Quantum free energy of a double well coupled linearly to an oscillator at T = 1/2

With ħ and Boltzmann's constant 1, H = (p_x² + p_y²)/2 + V on the whole plane, and V = −2x² + 2(−(1/4)x + y)² + (1/4)x⁴. Bound F = −T ln Z, where Z = tr e^(−H/T).

Bounds are rounded outwards (lower ones down, upper ones up), and the gaps between them come from the printed numbers, unless stated otherwise.

Expanded, V = (1/4)x⁴ − (15/8)x² − xy + 2y².

Take a Gaussian state centred at (37/20, 9/20) with covariances [1/5, 1/40; 1/40, 11/40] in position and [13/10, −1/10; −1/10, 1] in momentum. By Wick, ⟨x⁴⟩ ≈ 15.9405, ⟨x²⟩ ≈ 3.6225, ⟨xy⟩ ≈ 0.8575 and ⟨y²⟩ ≈ 0.4775, so ⟨H⟩ ≈ 1.15000 + 3.98513 − 6.79219 − 0.85750 + 0.95500 ≈ −1.55956. The covariances' product has eigenvalues (n + ½)² = (106 − √13)/400, (106 + √13)/400, and those Bose occupations give the entropy S = Σ[(n + 1)ln(n + 1) − n ln n] ≈ 0.14824. Any state has ⟨H⟩ − TS ≥ F (Gibbs–Bogoliubov), so F ≤ −1.6336.

Oscillator states |n,m⟩ of frequencies 19/7 and 2 about (13/7, 3/7) have ⟨H⟩ ≈ 0.050900n² + 2.6233n + 2m − 1.6099, whose lowest values are −1.610, 0.390, 1.064, 2.390, 3.064, 3.840. By Peierls's inequality their Boltzmann factors sum to at most Z, so all those with n, m ≤ 17 together give F ≤ −1.6215.

From below, V = (11/56)x² − xy + 2y² − 841/196 + P with P = (1/4)(x² − 29/7)² ≥ 0. Dropping P lowers every level, and leaves a harmonic well with floor −841/196, Hessian [11/28, −1; −1, 4] and ω² = 0.13418, 4.25868. The floor plus Σ T ln(2 sinh(ω/2T)), about −4.29082 − 0.14444 + 1.02370, gives F ≥ −3.4116.

Golden–Thompson, tr e^(A+B) ≤ tr e^A e^B, puts F above its classical value: Z ≤ (T/2π) ∫e^(−V/T). The first factor is 0.07958, and interval arithmetic puts the integral at most 3405.2, so F ≥ −2.8011.

Jensen's inequality for paths about their centroid (Feynman–Hibbs) smears V with variance 1/(12T) = 1/6 into (1/4)x⁴ − (13/8)x² − xy + 2y² + 1/24. The same formula then bounds Z from below, with an integral of at least 519.2, so F ≤ −1.8606.

Another split, picked for its gap in a larger basis, is V = (9/8)x² − xy + 2y² − 9 + P with P = (1/4)(x² − 6)². Now keep P, and let Π project on the harmonic well's states of few quanta. The levels of ΠHΠ bound F from above. Replacing P by the smaller PΠ(ΠPΠ)⁻¹ΠP (Bazley–Fox) bounds it from below, and changes only finitely many harmonic levels, so the rest sum exactly. Gaps are relative to the estimated mean energy above V's minimum, Δ ≈ 2.42.
quanta | states | F ≥ | F ≤ | gap/Δ | time
1 | 3 | −4.821 | 0.228 | 209% | <0.01 s
2 | 6 | −3.677 | −0.666 | 124% | <0.01 s
4 | 15 | −2.229 | −1.732 | 21% | <0.01 s
6 | 28 | −2.025 | −1.968 | 2.4% | <0.01 s
8 | 45 | −2.011 | −1.987 | 0.99% | 0.01 s
12 | 91 | −2.00514 | −2.00416 | 0.040% | 0.03 s
16 | 153 | −2.004954 | −2.004906 | 0.0020% | 0.07 s
22 | 276 | −2.0049409 | −2.0049400 | 3.7×10⁻⁵% | 0.2 s
With 45 states the first levels lie in [−1.649, −1.640], [−1.65, −1.61], [0.18, 0.24], [0.24, 0.33], [0.68, 0.72], [0.88, 1.04]. With the first split, 45 states would leave an unrounded gap of 25% of Δ. That split's harmonic bound beats the first row's lower bound.

These are the bounds on F over a range of temperatures, with each simple method's parameters chosen anew.
T | harmonic: F ≥ | classical: F ≥ | 276 states | Gaussian: F ≤ | Peierls: F ≤ | Hibbs: F ≤
1 | −4.335 | −3.028 | [−2.596, −2.595] | −1.844 | −1.824 | −2.570
1/2 | −3.412 | −2.802 | [−2.005, −2.004] | −1.633 | −1.621 | −1.860
1/4 | −3.093 | −3.051 | [−1.817, −1.816] | −1.620 | −1.612 | −1.213
1/8 | −2.983 | −3.352 | [−1.730, −1.729] | −1.620 | −1.612 | 0.020